Bounds on the spin states of two spin-1 ions joined by two ligands at 95°

The cluster has eight orbitals and 12 electrons, with model parameters in eV:
- ions A and B: orbitals d₁ and d₂ at ε = −1.4; U = 4, J = 0.8
- ligands L and M: orbitals x and y at ε = −6; U = 4, J = 1.2
Each atom has Σ εᵢnᵢ + U Σ nᵢ↑nᵢ↓, plus Kanamori's (U − 5J/2)nᵢnⱼ − 2J Sᵢ·Sⱼ + J(c†ᵢ↑c†ᵢ↓cⱼ↓cⱼ↑ + h.c.) for each pair of its orbitals. The hopping −t Σσ (c†ᵢσ cⱼσ + h.c.) has t = 1.11 for A(d₁)–L(x) and A(d₁)–M(x); t = −1.11 for B(d₁)–L(x) and B(d₁)–M(x); t = 1.01 for A(d₁)–L(y), B(d₁)–L(y), A(d₁)–M(y) and B(d₁)–M(y); t = 0.1 for A(d₁)–B(d₁).

E(S) is this finite model's lowest energy with total spin S, measured from −26.4 eV, the rounded minimum without hopping. Which spin is lowest, and how much of the Hilbert space does a proof need?

Bounds are rounded outwards (lower ones down, upper ones up, after a tiny safety margin that can shift even round values). Differences and percentages come from the printed numbers.

Write n(s) for an atom with n electrons and spin s. The atomic multiplets used below are
- A and B: 1(1/2) at −1.4; 2(1) at −1.2; 2(0) at 0.4; 3(1/2) at 3.8
- L and M: 2(1) at −11.6; 2(0) at −9.2 and −6.8; 3(1/2) at −12; 4(0) at −12

Sort the states of spin S into classes by the multiplet on each atom, merging classes that differ by a symmetry of the bond pattern. If a state's parts have lengths xₖ, then ⟨H⟩ ≥ Σ fₖxₖ² − 2Σ τₖₗxₖxₗ, where fₖ is class k's atomic energy and τₖₗ, for l < k, is the norm of the hopping between two classes. So this comparison matrix's lowest eigenvalue bounds E(S) from below. H also conserves the parity of the electron count in each of {A(d₁), L(x), L(y), M(x), M(y), B(d₁)}, A(d₂) and B(d₂), so each parity sector can have its own matrix, and E(S) is at least the least of their bounds. Numerically a lowest state lies in (even, odd, odd) for S = 0, 1 and 2. There the matrix has nine classes for S = 0, nine classes for S = 1 and four classes for S = 2. Hopping within a class lowers f by the amount shown.

class | A L M B | f | τ to earlier rows, S = 0 | τ to earlier rows, S = 1 | τ to earlier rows, S = 2 | x² at the bound, S = 0 | true weight
1 | 2(1) 4(0) 4(0) 2(1) | 0 | – | – | – | 0.620 | 0.775
2 | 2(1) 4(0) 4(0) 2(0) | 1.6 | no such state | – | no such state | – | –
3 | 2(0) 4(0) 4(0) 2(0) | 3.2 | – | no such state | no such state | 0.007 | <10⁻⁵
4 | 3(1/2) 4(0) 4(0) 1(1/2) | 4.8 | 0.173 to 1, 0.100 to 3 | 0.141 to 1, 0.141 to 2 | no such state | 0.062 | 0.004
5 | 3(1/2) 4(0) 3(1/2) 2(1) | 5 | 3.00 to 1, 2.60 to 4, 0.0500 within | 3.00 to 1, 2.12 to 2, 2.60 to 4, 0.100 within | 3.00 to 1, 0.100 within | 0.265 | 0.209
6 | 3(1/2) 4(0) 3(1/2) 2(0) | 6.6 | 3.00 to 3, 1.50 to 4, 0.0866 to 5, 0.0500 within | 2.12 to 2, 1.50 to 4, 0.0866 to 5, 0.0500 within | no such state | 0.019 | 0.0004
7 | 3(1/2) 3(1/2) 3(1/2) 3(1/2) | 10 | 2.14 to 5, 2.14 to 6 | 2.18 to 5, 1.84 to 6 | 2.22 to 5 | 0.014 | 0.007
8 | 3(1/2) 4(0) 2(1) 3(1/2) | 10.4 | 1.06 to 5, 1.84 to 6 | 1.84 to 5, 1.50 to 6 | 2.12 to 5 | 0.004 | 0.002
9 | 3(1/2) 4(0) 2(0) 3(1/2) | 12.8 | 1.84 to 5, 1.06 to 6 | 1.84 to 5, 1.06 to 6 | no such state | 0.005 | 0.003
10 | 3(1/2) 4(0) 2(0) 3(1/2) | 15.2 | 1.84 to 5, 1.06 to 6 | 1.84 to 5, 1.06 to 6 | no such state | 0.004 | 0.00009

With their entries unrounded, the matrices' lowest eigenvalues are at least −2.0176, −2.6192 and −1.5851. Next, keep all states below a cut in f. Alone they give an upper bound. Keeping their coupling to the rest, whose own block is replaced by floors from its comparison matrix, gives a lower bound. For S = 0 the cuts keep 1, 1, 33, 82 and 200 of 336 states. The last row is a verified diagonalization, and the others took 1.0 s in all.

method | E(0) | E(1) | E(2)
classes by charge alone | ≥ −3.6473 | ≥ −3.0405 | ≥ −1.7254
classes by multiplet | ≥ −2.6545 | ≥ −3.5616 | ≥ −1.7254
classes by multiplet and parity | ≥ −2.0176 | ≥ −2.6192 | ≥ −1.5851
cut at 1 eV | [−2.018, 0.001] | [−2.620, 0.001] | [−1.586, 0.001]
cut at 3 eV | [−2.018, 0.001] | [−2.620, 0.001] | [−1.586, 0.001]
cut at 6 eV | [−1.608, −1.421] | [−1.610, −1.415] | [−1.554, −1.404]
cut at 10 eV | [−1.566, −1.422] | [−1.562, −1.417] | [−1.554, −1.404]
cut at 16 eV | [−1.5660, −1.5659] | [−1.5619, −1.5618] | [−1.5537, −1.5536]
all states | [−1.56597, −1.56596] | [−1.56190, −1.56189] | [−1.55361, −1.55360]

For S = 0 the multiplet bound in the sector shown misses the last row's upper end by 0.45164 eV, or 29% of |E(0)|, which measures the gain from hopping. Making the true state's couplings between classes all negative changes nothing, so the slack comes from its parts not attaining the norms and floors. Finer classes needn't help: for S = 1, splitting the charge classes by multiplet lowers the bound. The ground state is a singlet, and the triplet is 4.06 to 4.08 meV higher. Given its upper bound, the rows down to the cut at 10 eV already exclude the other spins shown. Comparing the bounds by multiplet and parity with each other would wrongly favour S = 1. Successive intervals from S = 0 are in the ratio 1 : 2.04, where a Heisenberg coupling gives 1 : 2 and pure double exchange gives equal ones.

With every hopping scaled, the bound by multiplet and parity and a numerical eigenvector give these brackets.

factor | E(0) | E(1) | E(2) | width/|E(0)|
0.25 | [−0.1159, −0.1118] | [−0.1204, −0.1116] | [−0.11195, −0.11128] | 3.7%
0.5 | [−0.480, −0.433] | [−0.553, −0.432] | [−0.4362, −0.4310] | 11%
1.5 | [−4.742, −3.124] | [−6.066, −3.150] | [−3.159, −3.083] | 52%
2 | [−8.801, −6.722] | [−10.270, −5.855] | [−4.959, −4.832] | 31%